Critical couplings of the finite-range well √r (1 − r) in two dimensions, from Birman–Schwinger traces

In the continuum in two dimensions, H = −∇² − g v(r) (ħ = 1, mass ½), with v(r) = √r (1 − r) for r < 1 and v = 0 beyond. Bound states with |m| = 1 appear at couplings g₁ < g₂ < …. Bound the first two from the sums Tₙ = Σⱼ gⱼ⁻ⁿ, then repeat for |m| = 2 and for |m| = 3.

Bounds are rounded outwards (lower ones down, upper ones up). Percentages come from the printed numbers.

At zero energy the radial function is r f, with f″ + 3f′/r = −g v f and f(0) = 1. It joins 1/r at r = 1 when the Jost function D(g) = f(1) + f′(1)/2 vanishes. In f = Σ(−g)ⁿfₙ, with f₀ = 1, the step from v fₙ to fₙ₊₁ turns r^p into r^(p+2)/((p + 2)(p + 4)). With D = Σ(−g)ⁿdₙ, so that dₙ₊₁ = ∫₀¹ r v fₙ dr/2:

v f₀ = √r − r^(3/2)
f₁ = 4r^(5/2)/45 − 4r^(7/2)/77
d₁ = 1/5 − 1/7 = 2/35 ≈ 0.05714286
v f₁ = 4r³/45 − 488r⁴/3465 + 4r⁵/77
f₂ = 4r⁵/1575 − 61r⁶/20790 + 4r⁷/4851
d₂ = 2/225 − 122/10395 + 2/539 = 314/363825 ≈ 0.0008630523
v f₂ = 4r^(11/2)/1575 − 569r^(13/2)/103950 + 547r^(15/2)/145530 − 4r^(17/2)/4851
f₃ = 16r^(15/2)/448875 − 1138r^(17/2)/18555075 + 1094r^(19/2)/31798305 − 16r^(21/2)/2546775
d₃ = 4/23625 − 569/1767150 + 547/2765070 − 4/101871 = 24203/4113041625 ≈ 5.884453×10⁻⁶
d₄ ≈ 2.271795×10⁻⁸, d₅ ≈ 5.632422×10⁻¹¹, d₆ ≈ 9.716757×10⁻¹⁴

Decimals are shown rounded, and later steps use unrounded values. D is the determinant Π(1 − g/gⱼ) of a positive kernel, so T₁ = d₁, T₂ = d₁T₁ − 2d₂, and so on by Newton's identities:

T₂ = 4/1225 − 628/363825 = 16/10395 ≈ 0.001539202
T₃ = 32/363825 − 628/12733875 + 24203/1371013875 = 1/17765 ≈ 0.00005629046
T₄ ≈ 3.216598×10⁻⁶ − 1.328411×10⁻⁶ + 3.36254×10⁻⁷ − 9.0872×10⁻⁸ ≈ 2.133569×10⁻⁶
T₅ ≈ 8.137743×10⁻⁸, T₆ ≈ 3.107664×10⁻⁹

Positivity means Tₙ^(−1/n) < g₁ < Tₙ₋₁/Tₙ. By Bonferroni's inequalities, the first zero of D cut off at order n is a lower bound for odd n and an upper one for even n. A validated node count gives 26.1778264 < g₁ < 26.1778265, and brackets give each printed bound's relative error, from the middle of that interval.

n | Tₙ^(−1/n) | Tₙ₋₁/Tₙ | zero at order n
1 | 17.5 (33%) | none | 17.5 (33%)
2 | 25.48 (2.7%) | 37.2 (42%) | none
3 | 26.092 (0.33%) | 27.4 (4.7%) | 25.76 (1.6%)
4 | 26.165 (0.049%) | 26.39 (0.81%) | 26.208 (0.12%)
5 | 26.1757 (0.0081%) | 26.219 (0.16%) | 26.1764 (0.0054%)
6 | 26.17746 (0.0014%) | 26.1861 (0.032%) | 26.177872 (0.00017%)

Four traces also define a 2×2 Ritz problem, (T₁ − gT₂)(T₃ − gT₄) = (T₂ − gT₃)², or g² − 305.7449g + 7345.119 = 0. Its roots G₁ ≈ 26.283 and G₂ ≈ 279.46 give g₁ ≤ 26.29, 1.9 times closer than T₃/T₄, and g₂ ≤ 280. Taking G₂⁻⁴ ≈ 1.64×10⁻¹⁰ out of T₄ raises that trace's bound from 26.16515 to g₁ ≥ 26.16565, which removes 3.9% of its error. Taking G₁⁻² ≈ 0.0014476 out of T₂ gives g₂ ≥ 104, which is 17% below the node count's g₂ ≈ 125.76.

For |m| = 2, the divisor is (p + 2)(p + 6) and D = f(1) + f′(1)/4:
v f₀ = √r − r^(3/2)
f₁ = 4r^(5/2)/65 − 4r^(7/2)/105
d₁ = 1/10 − 1/14 = 1/35 ≈ 0.02857143
v f₁ = 4r³/65 − 136r⁴/1365 + 4r⁵/105
f₂ = 4r⁵/2925 − 34r⁶/20475 + 4r⁷/8085
d₂ = 1/325 − 17/4095 + 1/735 = 41/143325 ≈ 0.0002860631
d₃ = 78158/53469541125, d₄ ≈ 4.526519×10⁻⁹
T₂ = 1/1225 − 82/143325 = 1/4095 ≈ 0.0002442002
T₃ = 1/143325 − 41/5016375 + 78158/17823180375 = 232/72747675 ≈ 3.189105×10⁻⁶
T₄ ≈ 9.1117296×10⁻⁸ − 6.9856689×10⁻⁸ + 4.1763697×10⁻⁸ − 1.8106075×10⁻⁸ ≈ 4.491823×10⁻⁸
Then g² − 631.8137g + 39420.97 = 0, so 68.69 ≤ g₁ ≤ 70.2 and, from T₂, 155 ≤ g₂ ≤ 562.

For |m| = 3, the divisor is (p + 2)(p + 8) and D = f(1) + f′(1)/6:
v f₀ = √r − r^(3/2)
f₁ = 4r^(5/2)/85 − 4r^(7/2)/133
d₁ = 1/15 − 1/21 = 2/105 ≈ 0.01904762
v f₁ = 4r³/85 − 872r⁴/11305 + 4r⁵/133
f₂ = 4r⁵/4675 − 109r⁶/101745 + 4r⁷/12103
d₂ = 2/1275 − 218/101745 + 2/2793 = 506/3561075 ≈ 0.0001420919
d₃ ≈ 5.779527×10⁻⁷, d₄ ≈ 1.487507×10⁻⁹
T₂ = 4/11025 − 1012/3561075 = 8/101745 ≈ 0.00007862794
T₃ = 16/10683225 − 1012/373912875 + 9981626/5756887261125 = 7402/14098499415 ≈ 5.250204×10⁻⁷
T₄ ≈ 1.000038884×10⁻⁸ − 1.117239565×10⁻⁸ + 1.100862329×10⁻⁸ − 5.95002695×10⁻⁹ ≈ 3.886590×10⁻⁹
Then g² − 1093.525g + 127488.4 = 0, so 126.6 ≤ g₁ ≤ 132.7 and, from T₃, 217 ≤ g₂ ≤ 961.

In these two cases node counts give g₁ ≈ 68.926 and 127.81, and g₂ ≈ 204.26 and 298.51, so g₂/g₁ goes from 4.80 to 2.96 and 2.34. Bargmann's 1/T₁ now falls short of g₁ by 49% and 59%, and T₂^(−1/2) by 7.2% and 12%. These intervals don't order the second |m| = 1 level and the first |m| = 3 level, which the node count puts at g ≈ 125.76 and 127.81.